The spin of six strongly repelling electrons on a seven-site cluster with 14 bonds

The seven sites have one orbital each, and the 14 bonds are 1–2–…–7, 1–4, 1–7, 2–4, 2–7, 3–7, 4–6, 4–7 and 5–7. The Hamiltonian is H = −t Σ hᵢⱼ + U Σ nᵢ↑nᵢ↓, where hᵢⱼ = Σσ (c†ᵢσ cⱼσ + h.c.) hops along a bond. Here t = −1, so energies are in units of |t|.

This finite Hubbard model holds six electrons, and E(S) is its lowest energy with total spin S. Which spin does the ground state have at large U, and from which U on can that be proved?

Each U that suffices for the proof is rounded up, as are bounds marked ≤, and any U up to which a trial state wins is rounded down. Ratios and percentages come from the printed numbers.

The one-electron levels are −2.144634, −1.305165, −1 (twice), 0, 1.168150 and 4.281649. The fully polarized state fills the lowest six, for an energy of −4.2816 at any U. There is one hole, and the product of the matrix elements −t is positive around every loop, so Nagaoka's theorem puts that state among the lowest at U = ∞. Let T be the hopping, P project on states with no doubly occupied site, and Q = 1 − P. At U = ∞ only PTP is left.

S | multiplets in P | in Q | lowest of T | lowest of PTP
0 | 35 | 455 | −8.8996 | −3.5253
1 | 63 | 525 | −8.8996 | −3.9645
2 | 35 | 105 | −7.5944 | −4.1253
3 | 7 | 0 | −4.2816 | −4.2816

The septet wins at U = ∞, and since that state feels no repulsion, its energy E* ≈ −4.2816 is an upper bound at every U. For another spin, let γ be the height of PTP above E*, and κ the depth of T below E*, so that Q(H − E*)Q ≥ U − κ. With B = QTP, the Schur complement shows that this spin lies above E* once U > κ + ‖B(PTP − E*)⁻¹B†‖, and more crudely once U > κ + ‖B‖²/γ. For S = 2 the crude value is about 3.3128 + 20.00/0.1563. Keeping all of QHQ gives the exact U at which the spin passes E*. Each value is rounded up and verified (0.2 s in all), and covers every larger U.

S | κ | γ | ‖B‖² | U that suffices: crude | with the resolvent | with all of QHQ
0 | 4.6180 | 0.7563 | 27.77 | 41.4 | 21.8 | 15.2
1 | 4.6180 | 0.3171 | 24.71 | 82.6 | 31.3 | 25.3
2 | 3.3128 | 0.1563 | 20.00 | 132 | 33.3 | 28.8

So the ground state is a septet for every U ≥ 28.8. The crude test asks for 4.6 times that, and the resolvent for 1.16 times. Trial states show where full polarization fails. Moving the top electron to the lowest orbital with its spin reversed gains 3.3128, and costs U times the double occupancy Σ⟨nᵢ↑⟩⟨nᵢ↓⟩ = 2×0.802×0.177 + 0.650×0.003 + 2×0.758×0.229 + 2×0.615×0.093 ≈ 0.747. A Gutzwiller factor g on the doubly occupied amplitudes trades one for the other.

g | ⟨T⟩ − E* ≤ | double occupancy ≤ | beats E* for U <
1 | −3.3127 | 0.74694 | 4.43
0.7 | −3.1357 | 0.59121 | 5.30
0.5 | −2.6205 | 0.42459 | 6.17
0.3 | −1.4498 | 0.20989 | 6.90
0.2 | −0.5584 | 0.10560 | 5.28
0.1 | 0.4731 | 0.02867 | never

The best state with one reversed spin beats E* up to U = 28.7. The threshold for full polarization therefore lies between 28.7 and 28.8. The table's best Gutzwiller state gets to 24% of the latter. Uncertified values of E(S) − E*, for the spins that depend on U, are:

U | S = 0 | S = 1 | S = 2
1 | −3.587 | −3.570 | −2.606
2 | −2.767 | −2.712 | −1.998
5 | −1.306 | −1.212 | −0.878
10 | −0.380 | −0.457 | −0.323
20 | 0.171 | −0.082 | −0.072
50 | 0.515 | 0.156 | 0.067
100 | 0.635 | 0.236 | 0.112

Other electron numbers N < 7 go the same way.

N | E* | other S | κ | γ | ‖B‖² | U with the resolvent | with all of QHQ
2 | −3.6746 (S = 0) | 1 | −0.2248 | 0.2248 | 0.00 | 0 | 0
3 | −4.7741 (S = 1/2) | 3/2 | −0.3243 | 0.3243 | 0.00 | 0 | 0
4 | −5.4498 (S = 2) | 0 | 1.4498 | 0.1061 | 24.98 | 33.2 | 28.7
4 | the same | 1 | 1.1446 | 0.0863 | 20.84 | 39.1 | 35.2
5 | −5.4498 (S = 5/2) | 1/2 | 2.4498 | 0.5399 | 26.09 | 13.9 | 8.72
5 | the same | 3/2 | 2.1446 | 0.2592 | 20.88 | 23.8 | 19.5